Barta bounds for the even (1,1) level of charges 5 and 2 in a plane at R = 2

An electron in ℝ² has H = −½Δ − 5/r_A − 2/r_B in atomic units, with A and B fixed 2 apart. With ξ = (r_A+r_B)/2 and η = (r_B−r_A)/2, the even (1,1) state is f(ξ)g(η), where f has one node and g has one node. We enclose its energy E without any integral.

Bounds are rounded outwards (lower ones down, upper ones up). Gaps come from the printed bounds.

For E = −(1/2)p², 2r_Ar_B(H−E) acts on fg as the sum of
X = −(ξ²−1)∂² − ξ∂ + p²(ξ²−1) − 14ξ and Y = −(1−η²)∂² + η∂ + p²(1−η²) − 6η.
X's second eigenvalue α and Y's second β grow with p and cancel at this level, so α + β ≥ 0 at some p proves E ≥ −(1/2)p². Barta's inequality, applied between the nodes, keeps them within the ranges of Xf/f and Yg/g for trial functions with the right numbers of nodes. These ratios have poles unless Xf and Yg vanish at the nodes.

From below, take p = 2.441, t = (ξ−1)/(ξ+1) in [0,1), and f = (ξ+1)^(2.3677) e^(−2.441ξ)h(t). Then Xf/f has the term (4.882×2.8677 − 14)ξ ≥ 0.0001114, and the rest is −12.7430 − 4.4222t − [t(1−t)²h″ + (0.5 − 7.0286t − 3.2354t²)h′]/h. Put h = (t−0.07067)exp(∫v dt) with v = ℓ + (t−0.07067)(−0.0105), where ℓ ≈ 0.1054 has the least degree that makes Xf vanish at 0.07067. That makes the rest
−5.7209 − 0.0082t + 0.0206t² − 0.0183t³ + 0.0025t⁴ − 0.0001t⁵,
whose turning and end values are −5.7209 at t = 0, −5.7220 at 0.37, −5.7220 at 0.47 and −5.7245 at 1. Adding the ξ term's 0.0001114, α ≥ −5.725.
Put g = (η−0.8947)exp(∫v dη) with v = ℓ + (η−0.8947)(0.3466 − 0.4151η), where ℓ ≈ 2.2422 has the least degree that makes Yg vanish at 0.8947. Then Yg/g = 5.9585 − 6η − 5.9585η² − (1−η²)(4.4511 + 1.9443η − 1.0885η² − 0.5961η³ + 0.1723η⁴) + η(1.9321 + 0.7180η − 0.4151η²) − (−4.3190 − 5.3146η − 0.6932η² + 0.8302η³), the last bracket coming from differentiating the factor (η−0.8947). That is
5.8264 − 0.6975η + 0.9923η² + 1.2951η³ − 1.2608η⁴ − 0.5961η⁵ + 0.1723η⁶,
whose turning and end values are 5.7288 at η = −1, 6.2153 at −0.57, 5.7284 at 0.27, 5.9007 at 0.78 and 5.7317 at 1. So β ≥ 5.728, α + β ≥ 0.003, and E ≥ −(1/2)(2.441)² ≥ −2.980. Here and below, coefficients are shown rounded, but each step and value uses the exact ones.

From above, take p = 2.421, and f = (ξ+1)^(2.391) e^(−2.421ξ)h(t). Then Xf/f has the term (4.842×2.891 − 14)ξ ≤ −0.001778, and the rest is −12.7727 − 4.5214t − [t(1−t)²h″ + (0.5 − 6.902t − 3.282t²)h′]/h. Put h = (t−0.072)exp(∫v dt) with v = ℓ + (t−0.072)(−0.013), where ℓ ≈ 0.1126 has the least degree that makes Xf vanish at 0.072. That makes the rest
−5.8850 + 0.0106t + 0.0084t² − 0.0226t³ + 0.0033t⁴ − 0.0002t⁵,
whose turning and end values are −5.8850 at t = 0, −5.8801 at 0.58 and −5.8856 at 1. Adding the ξ term's −0.001778, α ≤ −5.881.
Put g = (η−0.895)exp(∫v dη) with v = ℓ + (η−0.895)(0.166 − 0.118η), where ℓ ≈ 2.2490 has the least degree that makes Yg vanish at 0.895. Then Yg/g = 5.8612 − 6η − 5.8612η² − (1−η²)(4.6835 + 0.9050η − 0.4219η² − 0.0641η³ + 0.0139η⁴) + η(2.1005 + 0.2716η − 0.118η²) − (−4.6938 − 4.7341η − 0.332η² + 0.236η³)
= 5.8715 − 0.0705η − 0.1522η² + 0.6151η³ − 0.4359η⁴ − 0.0641η⁵ + 0.0139η⁶,
whose turning and end values are 4.8169 at η = −1, 5.8766 at −0.13, 5.8460 at 0.47, 5.8464 at 0.60 and 5.7779 at 1. So β ≤ 5.877, α + β ≤ −0.004, and E ≤ −(1/2)(2.421)² ≤ −2.930.

At p = 2.441, α's floor −5.725 becomes −12.50 with the node 0.07067 at 0.06067, −6.87 with the node 0.07067 at 0.08067 and −5.725 without the coefficient −0.0105. At p = 2.441, β's floor 5.728 becomes 1.90 with the node 0.8947 at 0.8447, −2.81 with the node 0.8947 at 0.9447, 5.07 without the coefficient 0.3466 and 4.94 without the coefficient −0.4151. Without (ξ+1)^(2.3677), Xf/f would fall like −11.559ξ and give no bound.

Tuning p, the nodes and the polynomials in the two exponents, of the listed degrees in t and η, gives these bounds on E. It starts from a fit to the finite-difference results below. The slack is how far the floors lie under α and β at the true p.
degrees | lower | upper | gap/(−E) | slack under α, β | time
1, 1 | −3.36 | −2.90 | 16% | 0.003, 1 | 60 ms
1, 2 | −3.07 | −2.92 | 5.1% | 0.003, 0.5 | 70 ms
2, 3 | −2.978 | −2.936 | 1.4% | 0.0003, 0.1 | 80 ms
2, 4 | −2.957 | −2.945 | 0.41% | 0.0003, 0.03 | 60 ms
3, 5 | −2.9525 | −2.9498 | 0.091% | <10⁻⁶, 0.007 | 90 ms
4, 7 | −2.95141 | −2.95064 | 0.026% | <10⁻⁶, 0.002 | 90 ms
5, 9 | −2.951024 | −2.950957 | 0.0023% | <10⁻⁶, 0.0002 | 0.1 s

Finite differences, uncertified, give E ≈ −2.95099 and α = −β ≈ −5.817, with f vanishing at t ≈ 0.071 and g vanishing at η ≈ 0.895.